Which rows of the Q and G conditions a lower bound can do without

Example 1: peroxynitrous acid, in 6-31G

Peroxynitrous acid (HNO₃, SMILES OON=O, with its heavy atoms numbered from the left). Its nuclei are fixed at these points, in Å:
O1 0.492 −1.469 0
O2 −0.639 −0.393 0
N −0.453 0.806 0
O4 0.546 1.442 0
H −0.015 −2.286 0
We keep 24 electrons in 34 localized RHF/6-31G orbitals, and freeze 8 core electrons. Filled in Hartree–Fock: 1 = sp(O1), 2 = pz(O1), 3 = σ(O1–O2), 4 = σ(O1–H), 5 = sp(O2), 6 = pz(O2), 7 = σ(O2–N), 8 = sp(N), 9 = σ(N–O4), 10 = πz(N–O4), 11 = s(O4), 12 = p(O4). Empty: 13 = σ*(O1–O2), 14 = σ*(O1–H), 15 = σ*(O2–N), 16 = σ*(N–O4), 17 = πz*(N–O4). Outer (empty, and beyond the valence shells): 18–21 = s, px, py, pz on O1; 22–25 = s, px, py, pz on O2; 26–29 = s, px, py, pz on N; 30–33 = s, px, py, pz on O4; 34 = s on H.

H is the Hamiltonian in these orbitals, defined by its integrals rounded to doubles, and E₀ is its lowest singlet energy, in this finite basis and not the continuum. Energies are in millihartree, measured from the Hartree–Fock energy, rounded to −279.20872 hartree. Hartree–Fock means the solution that our iterations reach, which need not be the lowest. Bounds are proved, rounding errors included, and other numbers are only computed. The bounds are rounded outwards, and the windows between them come from the printed numbers, as do percentages. A solve can stop short of its optimum, usually by under 0.1 millihartree, so two solves of the same program can differ slightly.

A lower bound L comes from a semidefinite program that writes H − L as a sum of squares, plus terms that vanish at this electron number and spin. The P, Q and G conditions supply the squares O†O in which O is a sum of terms a_p a_q (P), of terms a†_p a†_q (Q), or of terms a†_p a_q and a constant (G). The T2′ condition supplies (C + u)†(C + u) + (C + v)(C + v)†, whose three-body parts cancel. Here C is a sum of cubic terms a†_p a_q a_r, and u and v are sums of single annihilators. We use the doublet part of T2′, in which C has spin ½ and is a sum of terms E_pq a_r, where E_pq = a†_p↑ a_q↑ + a†_p↓ a_q↓. The dual program minimizes the energy over one- and two-electron density matrices that give the vanishing terms a zero mean and no allowed square a negative one. No real state need have these relaxed density matrices. A square's mean is a quadratic form in its coefficients, so each condition says that this form's matrix has no negative eigenvalue. To write it, we normal-order the terms with respect to Hartree–Fock, and count distinct products of spin-orbital operators as orthonormal.

An upper bound comes from a trial state, for which we try two or more choices of orbitals and starting point, suggested by a rough solve with T2′, and keep the most promising. Apart from the bound, we compute the state's second-order perturbation correction, from a random sample of its terms if there are too many to sum.

A selected-CI trial state of about 1 million determinants in localized orbitals gives E₀ ≤ −525.0, and second-order perturbation theory would lower its energy by 17.2. P, Q and G give E₀ ≥ −703.1, so the window between the bounds is 178.1 wide.

We also impose T2′ on the 11232 index triples pqr with at least two indices occupied in the mean field, and keep it throughout this search. Then E₀ ≥ −637.5, a window of 112.5.

Each of P, Q and G splits into blocks by the spin of O, with a row for each of its orthonormal two-operator terms. The table describes an optimal certificate, apart from its T2′ squares. A block's weight is the sum of its squared coefficients, its rank counts the orthogonal squares that weigh over 1 millihartree, and its slack is the mean of its squares in the trial state. A spin multiplet of squares counts once in the rank, and in full in the weight. With T2′, the ranks can depend on how many squares our solver starts with, and need not be what the optimum requires.
block | rows | rank | weight | slack
singlet P | 595 | 237 | 13000 | 5.7
triplet P | 561 | 187 | 17000 | 3.5
singlet Q | 595 | 41 | 5500 | 7.9
triplet Q | 561 | 11 | 1300 | 2.7
singlet G | 1156 | 164 | 30000 | 48.8
triplet G | 1156 | 74 | 8100 | 5.9

We now remove rows from Q and G, to make the program smaller. We sort the orbitals into classes: f = 1–12 (filled); e = 13–17 (empty valence); o = 18–34 (outer). The rows f†o of G are the terms a†_p a_q with p in f and q in o, the rows f†o† of Q are the terms a†_p a†_q, and ∗ is any orbital. Each round tries several removals, solves each roughly to find its loss, and keeps the one that loses least per row. We then solve that one accurately, so its bound can differ a little from what the loss suggests. Before solving, we find the rows' weight in the present certificate, and their deletion cost: the mean that the squares would have at the relaxed density matrices, where they now vanish, if we just deleted those terms.

A round's candidates are all such sets of rows, each within one block, that hold over 3.5% of the rows left in Q and G, counting as one any that would remove the same pairs of orbitals from the same block. If we have more than eight to choose from, we try the four with the lowest value of (deletion cost + 0.01 × weight + 0.3)/rows^1.5, and four others at random. We leave out of the tables any whose solve doesn't converge. We stop after 11 rounds, or sooner if our losses reach half the window of P, Q and G, or if a round has fewer than four removals to compare.

Round 1, with 3468 rows of Q and G. We try 8 of the 34 candidates.
removal | rows | weight | deletion cost
(a) f†o† from singlet Q | 204 | 26 | 0.91
(b) o†o† from singlet Q | 153 | 9.5 | 9.4
(c) f†o† from triplet Q | 204 | 73 | 1.0
(d) o†o† from triplet Q | 136 | 0.0 | 0.03
(e) o†∗† from triplet Q | 425 | 73 | 1.1
(f) ∗†o from singlet G | 578 | 18000 | 168
(g) f†∗ from triplet G | 408 | 6200 | 31.2
(h) ∗†o from triplet G | 578 | 6000 | 12.4
Losses (here and below, from the unrounded bounds), smallest first: (d) 0.05, (c) 0.45, (e) 0.51, (a) 1.2, (b) 8.4, (h) 9.4, (g) 9.5, (f) 6300.
We remove (d), which leaves E₀ ≥ −637.5, a window of 112.5.

Round 2, with 3332 rows of Q and G. We try 8 of the 33 candidates.
removal | rows | weight | deletion cost
(a) f†o† from singlet Q | 204 | 26 | 0.90
(b) f†o† from triplet Q | 204 | 70 | 0.98
(c) o†∗† from triplet Q | 289 | 71 | 1.0
(d) f†o from singlet G | 204 | 11000 | 110
(e) f†f from triplet G | 144 | 570 | 3.9
(f) f†o from triplet G | 204 | 4300 | 10.4
(g) o†∗ from triplet G | 578 | 830 | 11.1
(h) ∗†e from triplet G | 170 | 1500 | 15.5
Losses, smallest first: (b) 0.42, (c) 0.46, (a) 1.1, (e) 2.3, (f) 5.6, (g) 6.8, (h) 8.5, (d) 491.
We remove (c), which leaves E₀ ≥ −638.0, a window of 113.0.

Round 3, with 3043 rows of Q and G. We try 8 of the 30 candidates.
removal | rows | weight | deletion cost
(a) f†o† from singlet Q | 204 | 27 | 0.91
(b) f†∗† from triplet Q | 126 | 150 | 0.11
(c) ∗†∗† from triplet Q | 136 | 150 | 0.00
(d) f†f from singlet G | 144 | 5700 | 144
(e) e†∗ from singlet G | 170 | 4100 | 306
(f) f†o from triplet G | 204 | 4500 | 10.8
(g) o†o from triplet G | 289 | 780 | 1.6
(h) o†∗ from triplet G | 578 | 840 | 11.2
Losses, smallest first: (c) 0.05, (b) 0.05, (a) 1.2, (g) 1.5, (f) 6.0, (h) 6.9, (d) 3270, (e) 3830.
We remove (c), which leaves E₀ ≥ −638.0, a window of 113.0.

Round 4, with 2907 rows of Q and G. We try 8 of the 28 candidates.
removal | rows | weight | deletion cost
(a) f†o† from singlet Q | 204 | 27 | 0.90
(b) e†∗† from singlet Q | 160 | 250 | 40.8
(c) o†∗† from singlet Q | 442 | 42 | 16.0
(d) f†f from singlet G | 144 | 5700 | 144
(e) o†o from singlet G | 289 | 4500 | 41.6
(f) o†f from triplet G | 204 | 8.3 | 7.9
(g) o†o from triplet G | 289 | 780 | 1.6
(h) o†∗ from triplet G | 578 | 830 | 11.2
Losses, smallest first: (a) 1.2, (g) 1.4, (f) 3.3, (h) 6.9, (c) 11.9, (b) 23.4, (d) 3270, (e) 5310.
We remove (g), which leaves E₀ ≥ −639.5, a window of 114.5.

Round 5, with 2618 rows of Q and G. We try 8 of the 27 candidates.
removal | rows | weight | deletion cost
(a) f†o† from singlet Q | 204 | 27 | 0.89
(b) o†∗† from singlet Q | 442 | 43 | 15.8
(c) f†o from singlet G | 204 | 11000 | 111
(d) o†f from singlet G | 204 | 140 | 137
(e) ∗†f from singlet G | 408 | 6100 | 503
(f) o†∗ from triplet G | 289 | 52 | 11.2
(g) ∗†e from triplet G | 170 | 1500 | 16.3
(h) ∗†∗ from triplet G | 867 | 7000 | 0.00
Losses, smallest first: (a) 1.1, (f) 5.5, (g) 9.4, (h) 9.9, (b) 11.8, (d) 177, (c) 516, (e) 4260.
We remove (a), which leaves E₀ ≥ −640.6, a window of 115.6.

Round 6, with 2414 rows of Q and G. We try 8 of the 31 candidates.
removal | rows | weight | deletion cost
(a) e†o from singlet G | 85 | 2400 | 11.6
(b) o†∗ from singlet G | 578 | 4900 | 203
(c) f†f from triplet G | 144 | 240 | 3.5
(d) f†o from triplet G | 204 | 4800 | 12.6
(e) o†f from triplet G | 204 | 9.6 | 9.1
(f) o†∗ from triplet G | 289 | 52 | 11.3
(g) ∗†f from triplet G | 408 | 260 | 27.2
(h) ∗†∗ from triplet G | 867 | 7100 | 0.00
Losses, smallest first: (c) 2.2, (e) 4.4, (f) 5.5, (d) 7.5, (g) 7.5, (h) 10.1, (a) 113, (b) 7860.
We remove (h), which leaves E₀ ≥ −650.7, a window of 125.7.

Round 7, with 1547 rows of Q and G. We try 8 of the 23 candidates.
removal | rows | weight | deletion cost
(a) e†o† from singlet Q | 85 | 6.6 | 5.8
(b) e†∗† from singlet Q | 160 | 270 | 40.9
(c) o†o† from singlet Q | 153 | 9.0 | 8.9
(d) o†∗† from singlet Q | 238 | 16 | 14.7
(e) ∗†∗† from singlet Q | 391 | 5000 | 0.00
(f) ∗†e from singlet G | 170 | 6500 | 235
(g) ∗†o from singlet G | 578 | 19000 | 167
(h) ∗†∗ from singlet G | 1156 | 31000 | 5.1
Losses, smallest first: (a) 5.5, (c) 8.2, (d) 11.3, (b) 25.3, (e) 27.5, (f) 4450, (g) 7680, (h) 13100.
We remove (d), which leaves E₀ ≥ −662.0, a window of 137.0.

Round 8, with 1309 rows of Q and G. We try 8 of the 20 candidates.
removal | rows | weight | deletion cost
(a) f†e† from singlet Q | 60 | 92 | 4.3
(b) e†∗† from singlet Q | 75 | 130 | 26.4
(c) ∗†∗† from singlet Q | 153 | 2000 | 0.00
(d) f†o from singlet G | 204 | 13000 | 112
(e) o†e from singlet G | 85 | 410 | 34.5
(f) o†o from singlet G | 289 | 4200 | 43.1
(g) ∗†f from singlet G | 408 | 6500 | 513
(h) ∗†∗ from singlet G | 1156 | 33000 | 5.4
Losses, smallest first: (a) 4.3, (b) 15.3, (c) 16.1, (e) 126, (d) 577, (g) 4850, (f) 6630, (h) 14600.
We remove (a), which leaves E₀ ≥ −666.3, a window of 141.3.

Round 9, with 1249 rows of Q and G. We try 8 of the 17 candidates.
removal | rows | weight | deletion cost
(a) f†f† from singlet Q | 78 | 1200 | 19.0
(b) ∗†∗† from singlet Q | 93 | 1200 | 0.00
(c) f†∗ from singlet G | 408 | 25000 | 546
(d) o†o from singlet G | 289 | 4100 | 42.6
(e) o†∗ from singlet G | 578 | 4700 | 214
(f) ∗†f from singlet G | 408 | 6500 | 516
(g) ∗†o from singlet G | 578 | 20000 | 175
(h) ∗†∗ from singlet G | 1156 | 33000 | 5.8
Losses, smallest first: (b) 11.7, (a) 11.7, (f) 4860, (c) 6090, (d) 6630, (g) 7860, (e) 8740, (h) 15100.
We remove (b), which leaves E₀ ≥ −678.0, a window of 153.0.

Round 10, with 1156 rows of Q and G. We try 8 of the 15 candidates.
removal | rows | weight | deletion cost
(a) f†f from singlet G | 144 | 6000 | 154
(b) f†∗ from singlet G | 408 | 25000 | 550
(c) e†o from singlet G | 85 | 2700 | 14.0
(d) o†f from singlet G | 204 | 140 | 137
(e) o†o from singlet G | 289 | 4000 | 41.7
(f) o†∗ from singlet G | 578 | 4600 | 212
(g) ∗†o from singlet G | 578 | 21000 | 175
(h) ∗†∗ from singlet G | 1156 | 34000 | 5.9
Losses, smallest first: (c) 151, (d) 191, (a) 4030, (b) 6110, (e) 6620, (g) 7850, (f) 8730, (h) 15900.
We remove (d), which leaves E₀ ≥ −868.6, a window of 343.6.

In all, removing 73% of the rows of Q and G has taken the window from 112.5 to 343.6.

Example 2: oxaziridine with its N–H6 bond stretched to 1.35 Å, in 6-31G

The definitions and methods carry over from above, with every symbol now referring to this example.

Oxaziridine (CH₃NO, SMILES C1NO1), with its N–H6 bond stretched from 1.02 to 1.35 Å. Its nuclei are fixed at these points, in Å:
C −0.007 −0.26 0.722
N 0.174 −0.473 −0.661
O −0.018 0.827 −0.12
H4 0.879 −0.378 1.339
H5 −0.949 −0.518 1.202
H6 −0.963 −0.85 −1.285
We keep 18 electrons in 30 localized RHF/6-31G orbitals, and freeze 6 core electrons. Filled in Hartree–Fock: 1 = σ(C–N), 2 = σ(C–O), 3 = σ(C–H4), 4 = σ(C–H5), 5 = sp(N), 6 = σ(N–O), 7 = σ(N–H6), 8 = sp(O), 9 = p(O). Empty: 10 = σ*(C–N), 11 = σ*(C–O), 12 = σ*(C–H4), 13 = σ*(C–H5), 14 = σ*(N–O), 15 = σ*(N–H6). Outer (empty, and beyond the valence shells): 16–19 = s, px, py, pz on C; 20–23 = s, px, py, pz on N; 24–27 = s, px, py, pz on O; 28 = s on H4; 29 = s on H5; 30 = s on H6.

Energies are in millihartree, measured from the Hartree–Fock energy, rounded to −168.64945 hartree.

A selected-CI trial state of about 1 million determinants in localized orbitals gives E₀ ≤ −363.2, and second-order perturbation theory would lower its energy by 6.6. P, Q and G give E₀ ≥ −479.1, so the window between the bounds is 115.9 wide.

The table describes an optimal certificate.
block | rows | rank | weight | slack
singlet P | 465 | 220 | 14000 | 9.1
triplet P | 435 | 162 | 30000 | 9.6
singlet Q | 465 | 29 | 2600 | 8.8
triplet Q | 435 | 6 | 930 | 2.7
singlet G | 900 | 203 | 37000 | 65.9
triplet G | 900 | 119 | 16000 | 19.7

We now remove rows from Q and G, to make the program smaller. We sort the orbitals into classes: n = 5, 8, 9 (filled, on one atom); f = 1–4, 6, 7 (other filled); e = 10–30 (empty). The rows n†e of G are the terms a†_p a_q with p in n and q in e, the rows n†e† of Q are the terms a†_p a†_q, and ∗ is any orbital.

With P, Q and G alone, we pass over any candidate that has 30% or more of the weight that Q and G began with.

Round 1, with 2700 rows of Q and G. We try 8 of the 26 candidates.
removal | rows | weight | deletion cost
(a) f†e† from singlet Q | 126 | 90 | 1.4
(b) e†∗† from singlet Q | 420 | 220 | 40.2
(c) e†e† from triplet Q | 210 | 0.2 | 0.14
(d) e†∗† from triplet Q | 399 | 910 | 0.06
(e) ∗†∗† from triplet Q | 435 | 930 | 0.00
(f) e†f from singlet G | 126 | 250 | 248
(g) f†e from triplet G | 126 | 7400 | 44.1
(h) ∗†f from triplet G | 180 | 1400 | 50.6
Losses (here and below, from the unrounded bounds), smallest first: (c) 0.14, (d) 1.8, (e) 1.8, (a) 4.9, (g) 20.1, (b) 23.9, (h) 43.3, (f) 1240.
We remove (c), which leaves E₀ ≥ −479.2, a window of 116.0.

Round 2, with 2490 rows of Q and G. We try 8 of the 29 candidates.
removal | rows | weight | deletion cost
(a) f†e† from singlet Q | 126 | 91 | 1.4
(b) ∗†∗† from singlet Q | 465 | 2600 | 0.00
(c) f†e† from triplet Q | 126 | 780 | 1.2
(d) e†∗† from triplet Q | 189 | 850 | 0.04
(e) ∗†∗† from triplet Q | 225 | 860 | 0.00
(f) f†e from singlet G | 126 | 16000 | 220
(g) e†e from triplet G | 441 | 4300 | 9.2
(h) e†∗ from triplet G | 630 | 4300 | 63.2
Losses, smallest first: (e) 1.7, (c) 1.7, (d) 1.7, (a) 4.9, (g) 15.7, (b) 24.9, (h) 60.9, (f) 1850.
We remove (e), which leaves E₀ ≥ −480.9, a window of 117.7.

Round 3, with 2265 rows of Q and G. We try 8 of the 26 candidates.
removal | rows | weight | deletion cost
(a) f†e† from singlet Q | 126 | 120 | 1.5
(b) f†∗† from singlet Q | 165 | 1700 | 26.5
(c) e†∗† from singlet Q | 420 | 260 | 43.7
(d) ∗†∗† from singlet Q | 465 | 2800 | 0.00
(e) n†∗ from triplet G | 90 | 3000 | 16.3
(f) f†∗ from triplet G | 180 | 9100 | 57.1
(g) ∗†n from triplet G | 90 | 690 | 15.9
(h) ∗†∗ from triplet G | 900 | 17000 | 0.00
Losses, smallest first: (a) 5.3, (b) 17.2, (g) 19.5, (e) 22.5, (c) 26.5, (d) 28.4, (f) 63.7, (h) 92.7.
We remove (a), which leaves E₀ ≥ −486.2, a window of 123.0.

Round 4, with 2139 rows of Q and G. We try 8 of the 24 candidates.
removal | rows | weight | deletion cost
(a) e†∗† from singlet Q | 294 | 100 | 39.8
(b) ∗†∗† from singlet Q | 339 | 2200 | 0.00
(c) n†∗ from singlet G | 90 | 8400 | 102
(d) f†e from singlet G | 126 | 16000 | 224
(e) e†e from singlet G | 441 | 10000 | 115
(f) ∗†f from singlet G | 180 | 3800 | 339
(g) e†e from triplet G | 441 | 5000 | 11.1
(h) e†∗ from triplet G | 630 | 5100 | 64.7
Losses, smallest first: (a) 21.2, (b) 23.1, (g) 23.2, (h) 72.8, (d) 1990, (c) 2080, (f) 5630, (e) 5870.
We remove (g), which leaves E₀ ≥ −509.4, a window of 146.2.

Round 5, with 1698 rows of Q and G. We try 8 of the 28 candidates.
removal | rows | weight | deletion cost
(a) n†e† from singlet Q | 63 | 90 | 1.9
(b) n†∗† from singlet Q | 87 | 1200 | 13.9
(c) e†e† from singlet Q | 231 | 46 | 44.9
(d) e†∗† from singlet Q | 294 | 140 | 47.2
(e) ∗†∗† from singlet Q | 339 | 2400 | 0.00
(f) e†n from singlet G | 63 | 86 | 83.3
(g) f†e from triplet G | 126 | 9300 | 53.7
(h) ∗†f from triplet G | 180 | 1600 | 55.0
Losses, smallest first: (a) 4.8, (b) 24.1, (c) 29.6, (d) 31.0, (e) 33.5, (g) 47.6, (h) 73.4, (f) 273.
We remove (a), which leaves E₀ ≥ −514.2, a window of 151.0.

Round 6, with 1635 rows of Q and G. We try 8 of the 25 candidates.
removal | rows | weight | deletion cost
(a) e†e† from singlet Q | 231 | 43 | 42.0
(b) ∗†∗† from singlet Q | 276 | 1900 | 0.00
(c) n†∗ from singlet G | 90 | 8300 | 117
(d) e†f from singlet G | 126 | 270 | 270
(e) e†e from singlet G | 441 | 8600 | 110
(f) e†∗ from singlet G | 630 | 8900 | 467
(g) e†f from triplet G | 126 | 56 | 53.8
(h) ∗†∗ from triplet G | 459 | 15000 | 0.00
Losses, smallest first: (a) 26.1, (b) 28.6, (g) 42.8, (h) 99.7, (d) 1420, (c) 2740, (e) 8070, (f) 9790.
We remove (b), which leaves E₀ ≥ −542.8, a window of 179.6.

In all, removing 50% of the rows of Q and G has taken the window from 115.9 to 179.6.

Example 3: dioxirane with its C–O3 bond stretched to 2.20 Å, in 6-31G

The definitions and methods carry over from above, with every symbol now referring to this example.

Dioxirane (CH₂O₂, SMILES C1OO1, with its heavy atoms numbered from the left), with its C–O3 bond stretched from 1.36 to 2.20 Å. Its nuclei are fixed at these points, in Å:
C −0.204 1.043 −0.125
O2 0.194 −0.113 −0.381
O3 0.05 −1.055 0.486
H4 −0.047 1.776 −0.901
H5 −0.679 1.308 0.813
We keep 18 electrons in 28 localized RHF/6-31G orbitals, and freeze 6 core electrons. Filled in Hartree–Fock: 1 = σ(C–O2), 2 = π(C–O2), 3 = σ(C–H4), 4 = σ(C–H5), 5 = sp(O2), 6 = σ(O2–O3), 7 = s(O3), 8 = p(O3), 9 = p′(O3). Empty: 10 = σ*(C–O2), 11 = π*(C–O2), 12 = σ*(C–H4), 13 = σ*(C–H5), 14 = σ*(O2–O3). Outer (empty, and beyond the valence shells): 15–18 = s, px, py, pz on C; 19–22 = s, px, py, pz on O2; 23–26 = s, px, py, pz on O3; 27 = s on H4; 28 = s on H5.

Energies are in millihartree, measured from the Hartree–Fock energy, rounded to −188.45932 hartree.

The T2′ condition supplies (C + u)†(C + u) + (C + v)(C + v)†, whose three-body parts cancel. Here C is a sum of cubic terms a†_p a_q a_r, and u and v are sums of single annihilators. We use the doublet part of T2′, in which C has spin ½ and is a sum of terms E_pq a_r, where E_pq = a†_p↑ a_q↑ + a†_p↓ a_q↓.

A selected-CI trial state of about 1 million determinants in localized orbitals gives E₀ ≤ −373.4, and second-order perturbation theory would lower its energy by 6.9. P, Q and G give E₀ ≥ −486.7, so the window between the bounds is 113.3 wide.

We also impose T2′ on the 5346 index triples pqr with at least two indices occupied in the mean field, and keep it throughout this search. Then E₀ ≥ −439.6, a window of 66.2.

The table describes an optimal certificate, apart from its T2′ squares. With T2′, the ranks can depend on how many squares our solver starts with, and need not be what the optimum requires.
block | rows | rank | weight | slack
singlet P | 406 | 184 | 13000 | 4.1
triplet P | 378 | 145 | 14000 | 2.4
singlet Q | 406 | 26 | 3600 | 3.9
triplet Q | 378 | 4 | 690 | 1.0
singlet G | 784 | 124 | 22000 | 26.7
triplet G | 784 | 52 | 5300 | 3.5

We now remove rows from Q and G, to make the program smaller. We sort the orbitals into classes: f = 1–9 (filled); e = 10–14 (empty valence); o = 15–28 (outer). The rows f†o of G are the terms a†_p a_q with p in f and q in o, the rows f†o† of Q are the terms a†_p a†_q, and ∗ is any orbital.

Round 1, with 2352 rows of Q and G. We try 8 of the 32 candidates.
removal | rows | weight | deletion cost
(a) f†o† from singlet Q | 126 | 17 | 0.62
(b) f†o† from triplet Q | 126 | 42 | 0.42
(c) o†o† from triplet Q | 91 | 0.1 | 0.08
(d) o†∗† from triplet Q | 287 | 42 | 0.58
(e) ∗†∗† from triplet Q | 378 | 690 | 0.00
(f) e†∗ from singlet G | 140 | 3000 | 197
(g) o†o from singlet G | 196 | 2900 | 22.1
(h) ∗†e from triplet G | 140 | 1100 | 11.0
Losses (here and below, from the unrounded bounds), smallest first: (c) 0.07, (b) 0.13, (d) 0.27, (e) 0.53, (a) 0.82, (h) 4.6, (g) 920, (f) 1620.
We remove (c), which leaves E₀ ≥ −439.6, a window of 66.2.

Round 2, with 2261 rows of Q and G. We try 8 of the 33 candidates.
removal | rows | weight | deletion cost
(a) f†o† from singlet Q | 126 | 17 | 0.61
(b) f†∗† from singlet Q | 216 | 3600 | 31.0
(c) ∗†∗† from singlet Q | 406 | 3600 | 0.00
(d) f†o† from triplet Q | 126 | 41 | 0.42
(e) o†∗† from triplet Q | 196 | 42 | 0.49
(f) ∗†∗† from triplet Q | 287 | 670 | 0.00
(g) o†f from triplet G | 126 | 4.7 | 4.5
(h) ∗†∗ from triplet G | 784 | 5300 | 0.00
Losses, smallest first: (d) 0.14, (e) 0.20, (f) 0.44, (a) 0.83, (g) 1.6, (h) 5.3, (b) 14.0, (c) 14.0.
We remove (e), which leaves E₀ ≥ −439.8, a window of 66.4.

Round 3, with 2065 rows of Q and G. We try 8 of the 30 candidates.
removal | rows | weight | deletion cost
(a) f†o† from singlet Q | 126 | 17 | 0.61
(b) e†∗† from singlet Q | 130 | 130 | 26.8
(c) o†∗† from singlet Q | 301 | 27 | 10.1
(d) f†f from singlet G | 81 | 3500 | 79.2
(e) e†∗ from triplet G | 140 | 710 | 14.7
(f) o†o from triplet G | 196 | 440 | 0.87
(g) o†∗ from triplet G | 392 | 480 | 6.6
(h) ∗†f from triplet G | 252 | 360 | 16.6
Losses, smallest first: (f) 0.78, (a) 0.83, (g) 3.6, (h) 3.9, (e) 5.1, (c) 7.4, (b) 12.8, (d) 970.
We remove (f), which leaves E₀ ≥ −440.6, a window of 67.2.

Round 4, with 1869 rows of Q and G. We try 8 of the 34 candidates.
removal | rows | weight | deletion cost
(a) f†o† from singlet Q | 126 | 17 | 0.60
(b) o†∗† from singlet Q | 301 | 27 | 9.9
(c) f†∗† from triplet Q | 81 | 160 | 0.03
(d) ∗†∗† from triplet Q | 91 | 160 | 0.00
(e) f†f from singlet G | 81 | 3500 | 79.2
(f) o†∗ from singlet G | 392 | 3300 | 124
(g) ∗†o from singlet G | 392 | 14000 | 97.5
(h) f†o from triplet G | 126 | 3100 | 6.6
Losses, smallest first: (d) 0.23, (c) 0.24, (a) 0.81, (h) 3.4, (b) 7.4, (e) 992, (f) 1840, (g) 1890.
We remove (d), which leaves E₀ ≥ −440.8, a window of 67.4.

Round 5, with 1778 rows of Q and G. We try 8 of the 32 candidates.
removal | rows | weight | deletion cost
(a) f†o† from singlet Q | 126 | 16 | 0.57
(b) o†o† from singlet Q | 105 | 6.0 | 6.0
(c) o†∗† from singlet Q | 301 | 26 | 9.8
(d) o†f from singlet G | 126 | 89 | 86.3
(e) f†o from triplet G | 126 | 3100 | 6.5
(f) o†f from triplet G | 126 | 5.2 | 5.0
(g) o†∗ from triplet G | 196 | 40 | 6.4
(h) ∗†∗ from triplet G | 588 | 4600 | 0.00
Losses, smallest first: (a) 0.79, (f) 2.1, (g) 2.7, (e) 3.4, (h) 4.6, (b) 5.3, (c) 7.3, (d) 103.
We remove (a), which leaves E₀ ≥ −441.6, a window of 68.2.

Round 6, with 1652 rows of Q and G. We try 8 of the 31 candidates.
removal | rows | weight | deletion cost
(a) e†o† from singlet Q | 70 | 3.5 | 3.2
(b) o†o† from singlet Q | 105 | 5.7 | 5.7
(c) f†∗ from singlet G | 252 | 16000 | 328
(d) f†f from triplet G | 81 | 160 | 2.1
(e) o†f from triplet G | 126 | 5.3 | 5.1
(f) o†e from triplet G | 70 | 35 | 1.5
(g) o†∗ from triplet G | 196 | 40 | 6.4
(h) ∗†∗ from triplet G | 588 | 4700 | 0.00
Losses, smallest first: (d) 1.2, (f) 1.6, (e) 2.1, (g) 2.7, (a) 2.9, (h) 4.7, (b) 5.1, (c) 2270.
We remove (h), which leaves E₀ ≥ −446.3, a window of 72.9.

Round 7, with 1064 rows of Q and G. We try 8 of the 23 candidates.
removal | rows | weight | deletion cost
(a) e†o† from singlet Q | 70 | 3.6 | 3.3
(b) o†o† from singlet Q | 105 | 5.8 | 5.7
(c) o†∗† from singlet Q | 175 | 9.4 | 9.0
(d) ∗†∗† from singlet Q | 280 | 3300 | 0.00
(e) e†∗ from singlet G | 140 | 3000 | 200
(f) o†e from singlet G | 70 | 310 | 18.0
(g) o†∗ from singlet G | 392 | 3100 | 126
(h) ∗†f from singlet G | 252 | 3700 | 316
Losses, smallest first: (a) 3.0, (b) 5.2, (c) 6.8, (d) 14.5, (f) 66.0, (h) 1950, (g) 2210, (e) 2280.
We remove (c), which leaves E₀ ≥ −453.2, a window of 79.8.

Round 8, with 889 rows of Q and G. We try 8 of the 20 candidates.
removal | rows | weight | deletion cost
(a) f†e† from singlet Q | 45 | 58 | 2.3
(b) ∗†∗† from singlet Q | 105 | 1300 | 0.00
(c) f†e from singlet G | 45 | 4200 | 135
(d) e†∗ from singlet G | 140 | 3000 | 201
(e) o†o from singlet G | 196 | 2800 | 23.9
(f) o†∗ from singlet G | 392 | 3200 | 129
(g) ∗†f from singlet G | 252 | 4000 | 319
(h) ∗†∗ from singlet G | 784 | 24000 | 7.5
Losses, smallest first: (a) 2.0, (b) 7.6, (c) 421, (e) 1310, (g) 1960, (f) 2250, (d) 2540, (h) 5680.
We remove (a), which leaves E₀ ≥ −455.2, a window of 81.8.

Round 9, with 844 rows of Q and G. We try 8 of the 17 candidates.
removal | rows | weight | deletion cost
(a) f†f† from singlet Q | 45 | 790 | 11.5
(b) ∗†∗† from singlet Q | 60 | 800 | 0.00
(c) e†o from singlet G | 70 | 1800 | 7.3
(d) o†o from singlet G | 196 | 2800 | 23.7
(e) o†∗ from singlet G | 392 | 3200 | 129
(f) ∗†e from singlet G | 140 | 5600 | 156
(g) ∗†o from singlet G | 392 | 15000 | 100
(h) ∗†∗ from singlet G | 784 | 24000 | 7.4
Losses, smallest first: (b) 5.6, (a) 5.6, (c) 62.6, (d) 1310, (g) 2200, (e) 2250, (f) 2580, (h) 5930.
We remove (b), which leaves E₀ ≥ −460.7, a window of 87.3.

Round 10, with 784 rows of Q and G. We try 8 of the 15 candidates.
removal | rows | weight | deletion cost
(a) f†e from singlet G | 45 | 4300 | 135
(b) f†o from singlet G | 126 | 11000 | 69.4
(c) e†o from singlet G | 70 | 1900 | 7.9
(d) o†o from singlet G | 196 | 2700 | 23.2
(e) o†∗ from singlet G | 392 | 3100 | 128
(f) ∗†f from singlet G | 252 | 4000 | 321
(g) ∗†o from singlet G | 392 | 15000 | 101
(h) ∗†∗ from singlet G | 784 | 25000 | 7.5
Losses, smallest first: (c) 65.1, (b) 299, (a) 437, (d) 1300, (f) 1970, (g) 2190, (e) 2240, (h) 6150.
We remove (c), which leaves E₀ ≥ −525.8, a window of 152.4.

In all, removing 70% of the rows of Q and G has taken the window from 66.2 to 152.4.